Electrons at fillings 1/7, 1/4 and 2/5 of a Landau level that is 90% n = 1 and 10% n = 0, with bare Coulomb repulsion

Spin-polarized electrons on the infinite plane are confined to a Landau level that is 90% n = 1 and 10% n = 0, with ν particles per flux quantum. Lengths are in magnetic lengths ℓ, and energies in e²/ℓ. The pair potential is v(r) = 1/r, with transform v̂(k) = 2π/k. The level's form factor is F = 1 − (9/20)x, with x = k². We bound ε, the least interaction energy per particle less the uniform mean field, in this projected model.

Bounds are rounded outwards: lower ones and their terms down, and upper ones (the trial states' energies) up. Gaps and percentages come from the printed numbers.

The guiding centres Rⱼ have a structure factor s = ⟨|Σⱼ exp(ik·Rⱼ)|²⟩/N ≥ 0, averaged over angles and without the mean density's peak. Write x = k² and [f] = ∫s f exp(−x/2) dx. A particle has on average aₘ = 2ν − 2(−1)ᵐ + [Lₘ] ≥ 0 partners of relative angular momentum m, with Laguerre's Lₘ(x). The statistics make aₘ = 0 for even m. With U = (1 − (9/20)x)²/(2√x), ε = ε₀ + [U]/2, where ε₀ = −½∫U exp(−x/2) dx = −0.44336, rounded down. Since s ≥ 0, any W ≤ U has [W] ≤ [U]. A certificate is a W whose moment the constraints bound from below. Interval arithmetic proves each inequality for all x > 0.

Those are the pair constraints. For three-fermion operators O, ⟨O†O + OO†⟩ ≥ 0 gives matrix conditions on the same unknowns. T2 is for a pair with odd m and a hole with angular momentum j about it, up to some m + j. Its diagonal is aₘ/4 + [ψ] ≥ 1, where ψ = 2(i!/(i + l)!) xˡ Lᵢ⁽ˡ⁾(x)² exp(−x/2), i = min(m, j) and l = |m − j|. T1 is for three particles, up to some total angular momentum, and starts with 3a₁ + a₃ ≥ 16 − 16/(3ν).

ν = 1/7.
W = 0.259L₀ + 0.121L₁ + 0.141L₂ + 0.045L₃ + 0.016L₄ + 0.006L₅ = 0.588 − 0.632x + 0.432x²/2 − 0.169x³/6 + 0.046x⁴/24 − 0.006x⁵/120 ≤ U

x | 0.5 | 1.3 | 2 | 5.1 | 7 | 13.1
U | 0.4247 | 0.0755 | 0.0035 | 0.3713 | 0.8736 | 3.310
W | 0.3226 | 0.0748 | −0.0083 | 0.3708 | 0.8484 | 3.211

So [W] = 0.488 − 1.176ν + 0.121a₁ + 0.045a₃ + 0.006a₅, and ε ≥ −0.44336 + 0.16000 = −0.28336.

ν = 1/4. Use T2 for m = 1 and j = 2, with ψ = x(2 − x)² exp(−x/2).
W = 0.123L₀ + 0.041425L₁ + 0.076L₂ + 0.0064L₃ + 0.0281ψ = 0.246825 − 0.212625x + 0.0952x²/2 − 0.0064x³/6 + 0.0281ψ ≤ U

x | 0.5 | 1 | 2 | 4 | 7.1 | 10.9 | 15
U | 0.4247 | 0.1512 | 0.0035 | 0.1600 | 0.9041 | 2.309 | 4.268
W | 0.1769 | 0.0978 | 0.0034 | 0.1505 | 0.9040 | 2.307 | 4.207

So [W] = 0.33045 − 0.49365ν + 0.0344a₁ + 0.0064a₃ + 0.0281(a₁/4 + [ψ] − 1), and ε ≥ −0.44336 + 0.10351 = −0.33985.

ν = 2/5. Use T2 for m = 1 and j = 2, with ψ = x(2 − x)² exp(−x/2). The optimum with pair constraints alone violates it, with a₁/4 + [ψ] = 0.706.
W = 0.102L₀ + 0.02575L₁ + 0.074L₂ + 0.007L₃ + 0.019ψ = 0.20875 − 0.19475x + 0.095x²/2 − 0.007x³/6 + 0.019ψ ≤ U

x | 0.5 | 1 | 2.5 | 4 | 7.7 | 10 | 15
U | 0.4247 | 0.1512 | 0.0049 | 0.1600 | 1.095 | 1.937 | 4.268
W | 0.1398 | 0.0719 | 0.0039 | 0.1562 | 1.094 | 1.927 | 4.064

So [W] ≥ 0.15716 + 0.019(a₁/4 + [ψ] − 1) + 0.007(3a₁ + a₃ − 8/3), and ε ≥ −0.44336 + 0.07858 = −0.36478.

Upper bounds come from Hartree–Fock states. Uniform occupation gives νε₀, and each density wave adds its direct energy less its exchange.

State | ν = 1/7 | ν = 1/4 | ν = 2/5
uniform occupation | −0.0633 | −0.1108 | −0.1773
stripes | −0.2235 (period 5.9) | −0.2750 (period 5) | −0.3187 (period 4.7)
triangular Wigner crystal | −0.2630 | −0.3072 | −0.3296
triangular crystal of 2-particle bubbles | −0.1700 | −0.2638 | −0.3260
triangular crystal of 3-particle bubbles | – | −0.2036 | −0.3028

Optimized lower bounds follow, first from the pair constraints up to a given m, and last with one group of them left out.

Constraints | ν = 1/7 | ν = 1/4 | ν = 2/5 | Time
s ≥ 0 alone | −0.4434 | −0.4434 | −0.4434 | –
m ≤ 1 | −0.4434 | −0.4434 | −0.4434 | 0.04 s
m ≤ 3 | −0.3028 | −0.3415 | −0.3727 | 0.05 s
m ≤ 5 | −0.2821 | −0.3362 | −0.3711 | 0.05 s
m ≤ 7 | −0.2756 | −0.3362 | −0.3711 | 0.08 s
m ≤ 11 | −0.2733 | −0.3357 | −0.3695 | 0.1 s
m ≤ 15 | −0.2733 | −0.3352 | −0.3691 | 0.1 s
m ≤ 19 | −0.2732 | −0.3352 | −0.3691 | 0.1 s
pairs and T1 to 15 | −0.2732 | −0.3352 | −0.3625 | 0.2 s
pairs and T2 to 4 | −0.2732 | −0.3352 | −0.3665 | 0.1 s
pairs and T2 to 10 | −0.2732 | −0.3333 | −0.3569 | 0.4 s
pairs and T1 to 15 and T2 to 16 | −0.2730 | −0.3294 | −0.3547 | 1.3 s
m ≤ 19 without the statistics' zeros | −0.2732 | −0.3357 | −0.3722 | –
m ≤ 19 without aₘ ≥ 0 | −0.3373 | −0.3506 | −0.3691 | –

With gaps relative to the best trial state's gain over uniform occupation:
At ν = 1/7, −0.2730 ≤ ε ≤ −0.2630 (5.0%); T1 and T2 close 2.0% of the gap that pairs leave.
At ν = 1/4, −0.3294 ≤ ε ≤ −0.3072 (11%); T1 and T2 close 21% of the gap that pairs leave.
At ν = 2/5, −0.3547 ≤ ε ≤ −0.3296 (16%); T1 and T2 close 36% of the gap that pairs leave.

The first amplitudes at the relaxations' optima are uncertified, and 0 means under 0.0005.

m | 1 | 3 | 5 | 7
pseudopotential Vₘ | 0.441 | 0.310 | 0.231 | 0.193
ν = 1/7: aₘ with pair constraints | 0 | 0 | 0 | 0
with T1 and T2 | 0 | 0 | 0 | 0
in the best trial state | 0 | 0.01 | 0.10 | 0.39
ν = 1/4: aₘ with pair constraints | 0 | 0 | 0.60 | 5.27
with T1 and T2 | 0 | 0 | 2.32 | 1.02
in the best trial state | 0.06 | 0.54 | 1.42 | 1.78
ν = 2/5: aₘ with pair constraints | 0.64 | 0.01 | 5.19 | 1.59
with T1 and T2 | 0.45 | 1.57 | 2.62 | 1.58
in the best trial state | 0.59 | 2.01 | 2.12 | 1.28